Positive operators on two qubits: is AB + BA ≥ 0?

X, Y, Z are Pauli matrices, and a string is a product of them. Show that A and B are nonnegative, and decide whether AB + BA ≥ 0, as it would be for numbers.
  (a) A = 6 + 4X₁X₂ + 2Z₂ − Y₁Y₂; B = 7 + 3Z₂ + 2X₁Z₂ + Z₁Z₂
  (b) A = 6 + 4X₁X₂ + 3Z₂ + Y₁Y₂; B = 9 − 4Z₂ − X₁Z₂ − 4Z₁Z₂
  (c) A = 5 − X₁X₂ − Z₂ + 3Y₁Y₂; B = 7 − 2Z₂ − 2X₁Z₂ − 4Z₁Z₂
  (d) A = 6 + X₁X₂ − 2Z₂ + 4Y₁Y₂; B = 7 + 4Z₂ + 2X₁Z₂ + 2Z₁Z₂

Bounds are rounded outwards (lower ones down, upper ones up).

(a) A sum Σ aP of mutually anticommuting strings squares to Σ a², so it is at least −√(Σ a²). Splitting the terms into such groups,
  4X₁X₂ + 2Z₂ ≥ −√(16 + 4) = −2√5
  −Y₁Y₂ ≥ −1
and A ≥ 5 − 2√5 ≥ 0.52. Likewise
  2X₁Z₂ + Z₁Z₂ ≥ −√(4 + 1) = −√5
  3Z₂ ≥ −3
and B ≥ 4 − √5 ≥ 1.76. If A and B commuted, that would settle it. But AB − BA = −24iX₁Y₂ − 16iY₂ − 6iY₁X₂.

Anticommuting pairs drop out of the symmetric product: AB + BA = 96 − 22Y₁Y₂ + 58X₁X₂ + 8X₁ + 4Z₁ + 64Z₂ − 4Z₁X₂ + 24X₁Z₂ + 12Z₁Z₂. The question is whether M = AB + BA = 96 + 2H is nonnegative, where H = −11Y₁Y₂ + 29X₁X₂ + 4X₁ + 2Z₁ + 32Z₂ − 2Z₁X₂ + 12X₁Z₂ + 6Z₁Z₂.

Take the state (unnormalized, with Z = 1 on ↑):
  3|↑↑⟩ − 4|↑↓⟩ + |↓↑⟩ − 7|↓↓⟩ on sites 1 and 2, with ⟨X₁⟩ = 62/75, ⟨Z₁⟩ = −1/3, ⟨Z₂⟩ = −11/15, ⟨X₁X₂⟩ = ⟨X₁Z₂⟩ = −2/3, ⟨Y₁Y₂⟩ = 34/75, ⟨Z₁X₂⟩ = −2/15, ⟨Z₁Z₂⟩ = 41/75
This gives ⟨H⟩ = −11·(34/75) + 29·(−2/3) + 4·(62/75) + 2·(−1/3) + 32·(−11/15) − 2·(−2/15) + 12·(−2/3) + 6·(41/75) = −248/5 = −49.6. Then ⟨M⟩ = 96 + 2·(−49.6) = −3.2, so the inequality is false. M's least eigenvalue (uncertified) is about −3.727.

(b) Grouping the terms,
  4X₁X₂ + 3Z₂ ≥ −√(16 + 9) = −5
  Y₁Y₂ ≥ −1
and A ≥ 0. Likewise
  −X₁Z₂ − 4Z₁Z₂ ≥ −√(1 + 16) = −√17
  −4Z₂ ≥ −4
and B ≥ 5 − √17 ≥ 0.87. But AB − BA = 32iX₁Y₂ + 8iY₂ − 8iY₁X₂.

Now AB + BA = 84 + 50Y₁Y₂ + 80X₁X₂ − 6X₁ − 24Z₁ + 6Z₂ − 2Z₁X₂ − 12X₁Z₂ − 48Z₁Z₂. The question is whether M = AB + BA = 84 + 2H is nonnegative, where H = 25Y₁Y₂ + 40X₁X₂ − 3X₁ − 12Z₁ + 3Z₂ − Z₁X₂ − 6X₁Z₂ − 24Z₁Z₂.

Take the state:
  7|↑↑⟩ − 7|↑↓⟩ + 6|↓↑⟩ − 3|↓↓⟩ on sites 1 and 2, with ⟨X₁⟩ = 126/143, ⟨Z₁⟩ = 53/143, ⟨Z₂⟩ = 27/143, ⟨X₁X₂⟩ = −126/143, ⟨X₁Z₂⟩ = 42/143, ⟨Y₁Y₂⟩ = −42/143, ⟨Z₁X₂⟩ = −62/143, ⟨Z₁Z₂⟩ = −27/143
This gives ⟨H⟩ = 25·(−42/143) + 40·(−126/143) − 3·(126/143) − 12·(53/143) + 3·(27/143) + 62/143 − 6·(42/143) − 24·(−27/143) = −505/11 ≤ −45.9090. Then ⟨M⟩ = 84 + 2·(−505/11) = −86/11 ≤ −7.8181, so the inequality is false. M's least eigenvalue is about −7.849.

(c) Grouping the terms,
  −Z₂ + 3Y₁Y₂ ≥ −√(1 + 9) = −√10
  −X₁X₂ ≥ −1
and A ≥ 4 − √10 ≥ 0.83. Likewise
  −2X₁Z₂ − 4Z₁Z₂ ≥ −√(4 + 16) = −2√5
  −2Z₂ ≥ −2
and B ≥ 5 − 2√5 ≥ 0.52. But AB − BA = −4iX₁Y₂ − 4iY₂ − 12iY₁X₂.

Now AB + BA = 74 + 34Y₁Y₂ + 10X₁X₂ + 4X₁ + 8Z₁ − 34Z₂ − 12Z₁X₂ − 20X₁Z₂ − 40Z₁Z₂. The question is whether M = AB + BA = 74 + 2H is nonnegative, where H = 17Y₁Y₂ + 5X₁X₂ + 2X₁ + 4Z₁ − 17Z₂ − 6Z₁X₂ − 10X₁Z₂ − 20Z₁Z₂.

Take the state:
  6|↑↑⟩ + |↓↑⟩ + 2|↓↓⟩ on sites 1 and 2, with ⟨X₁⟩ = ⟨X₁Z₂⟩ = 12/41, ⟨Z₁⟩ = 31/41, ⟨Z₂⟩ = 33/41, ⟨X₁X₂⟩ = 24/41, ⟨Y₁Y₂⟩ = −24/41, ⟨Z₁X₂⟩ = −4/41, ⟨Z₁Z₂⟩ = 39/41
This gives ⟨H⟩ = 17·(−24/41) + 5·(24/41) + 2·(12/41) + 4·(31/41) − 17·(33/41) − 6·(−4/41) − 10·(12/41) − 20·(39/41) = −1577/41 ≤ −38.4634. Then ⟨M⟩ = 74 + 2·(−1577/41) = −120/41 ≤ −2.9268, so the inequality is false. M's least eigenvalue is about −3.022.

(d) Grouping the terms,
  −2Z₂ + 4Y₁Y₂ ≥ −√(4 + 16) = −2√5
  X₁X₂ ≥ −1
and A ≥ 5 − 2√5 ≥ 0.52. Likewise
  2X₁Z₂ + 2Z₁Z₂ ≥ −√(4 + 4) = −2√2
  4Z₂ ≥ −4
and B ≥ 3 − 2√2 ≥ 0.17. But AB − BA = −8iX₁Y₂ − 4iY₂ + 32iY₁X₂.

Now AB + BA = 68 + 52Y₁Y₂ − 2X₁X₂ − 8X₁ − 8Z₁ + 20Z₂ + 16Z₁X₂ + 24X₁Z₂ + 24Z₁Z₂. The question is whether M = AB + BA = 68 + 2H is nonnegative, where H = 26Y₁Y₂ − X₁X₂ − 4X₁ − 4Z₁ + 10Z₂ + 8Z₁X₂ + 12X₁Z₂ + 12Z₁Z₂.

Take the state:
  4|↑↓⟩ − 2|↓↑⟩ + |↓↓⟩ on sites 1 and 2, with ⟨X₁⟩ = 8/21, ⟨Z₁⟩ = 11/21, ⟨Z₂⟩ = −13/21, ⟨X₁X₂⟩ = ⟨Y₁Y₂⟩ = −16/21, ⟨X₁Z₂⟩ = −8/21, ⟨Z₁X₂⟩ = 4/21, ⟨Z₁Z₂⟩ = −19/21
This gives ⟨H⟩ = 26·(−16/21) + 16/21 − 4·(8/21) − 4·(11/21) + 10·(−13/21) + 8·(4/21) + 12·(−8/21) + 12·(−19/21) = −898/21 ≤ −42.7619. Then ⟨M⟩ = 68 + 2·(−898/21) = −368/21 ≤ −17.5238, so the inequality is false. M's least eigenvalue is about −17.776.